The mixture A₆B₂ in a two-dimensional trap, with Gaussian forces

Six bosons A of mass 1 and two bosons B of mass 3 move in ℝ², each with p²/2m + ½mx² (ħ = ω = 1). A pair at distance r has V = −0.5 exp(−r²/4) for AA, V = −0.5 exp(−r²/4) for AB and V = −exp(−r²/4) for BB. E is the ground-state energy.

Bounds, including those on the pairs' levels, are rounded outwards (lower ones down, upper ones up). The gap and percentages come from the printed numbers.

The total mass is 6 + 6 = 12. Post's identity makes H − 1 a sum of pair terms ½wp² + ½kr² + V, with k = mm′/12 and w = (m + m′)²/(12mm′). Bazley's projection certifies their levels.
pair | number | k | w | √(wk) | first order | level ≥
AA | 15 | 1/12 | 1/3 | 0.1667 | 0.1667 − 0.3333 | −0.1962
AB | 12 | 1/4 | 4/9 | 0.3333 | 0.3333 − 0.3750 | −0.0534
BB | 1 | 3/4 | 1/3 | 0.5000 | 0.5000 − 0.8571 | −0.3700
So E ≥ 1 − 15 × 0.1962 − 12 × 0.0534 − 0.3700 = −2.9538.

The internal kinetic energy of A₆ and B₂ can be reshared, since any normalized mix of pᵢ − P/N, pⱼ − P′/N′ and two species' relative momentum is conjugate to r, with P and P′ their total momenta. A share s from N bosons of total mass M gives like pairs w = 4s/M, and n unlike pairs √w = Σ√(s(N − 1)²/Mn) + √((M + M′)²/12MM′n). A gives 0.62 (was 1/2) to AA and 0.38 (was 1/2) to AB; B gives 0.52 (was 1/2) to AB and 0.48 (was 1/2) to BB (0.23 s to optimize).
pair | w, rounded down | √(wk) | first order | level ≥
AA | 0.62 × 2/3 ≥ 0.41333 | 0.1856 | 0.1856 − 0.3212 | −0.1651
AB | [√(0.38 × 25/72) + √(0.52 × 1/72) + √(1/36)]² ≥ 0.37809 | 0.3074 | 0.3074 − 0.3824 | −0.0865
BB | 0.48 × 2/3 ≥ 0.32000 | 0.4899 | 0.4899 − 0.8596 | −0.3825
Now E ≥ 1 − 15 × 0.1651 − 12 × 0.0865 − 0.3825 = −2.8970.

From above take exp(−½Σar²), with a = 0.14 for AA, 0.32 for AB and 0.93 for BB. A pair has ⟨r²⟩ = R and ⟨exp(−r²/4)⟩ = (1 + R/4)^(−1), where R is its resistance in a network of conductances a. Modes within A have stiffness 6 × 0.14 + 2 × 0.32 = 1.48 and within B have stiffness 6 × 0.32 + 2 × 0.93 = 3.78. Energies are rounded up.
pair | R | (1/2)a(1/m + 1/m′) | (1/2)kR | ⟨V⟩ | all such pairs
AA | 2/1.48 ≈ 1.35135 | 0.140000 | 0.056307 | −0.373737 | −2.661450
AB | (5/6)/1.48 + (1/2)/3.78 + 1/3.840 ≈ 0.955755 | 0.213334 | 0.119470 | −0.403571 | −0.849204
BB | 2/3.78 ≈ 0.5291 | 0.310000 | 0.198413 | −0.883177 | −0.374764
With the centre of mass, E ≤ −2.8854.

So −2.8970 ≤ E ≤ −2.8854. The gap 0.0116 is 0.10% of the trial state's Σ|⟨V⟩| = 11.3, and resharing closed 83% of Post's. Gaussians of the unrounded widths overshoot the reshared levels by totals of 0.0090 for AA, 0.0024 for AB and 0.0001 for BB, leaving 0.0001 for the trial state's extra kinetic energy and rounding.

Changing only AB gives:
V for AB | A's share to AB | Post | reshared | upper
0.5 exp(−r²/4) | 0.15 | 5.992 | 6.466 | 6.494
−0.25 exp(−r²/4) | 0.34 | −0.602 | −0.493 | −0.480
−exp(−r²/4) | 0.46 | −7.805 | −7.792 | −7.777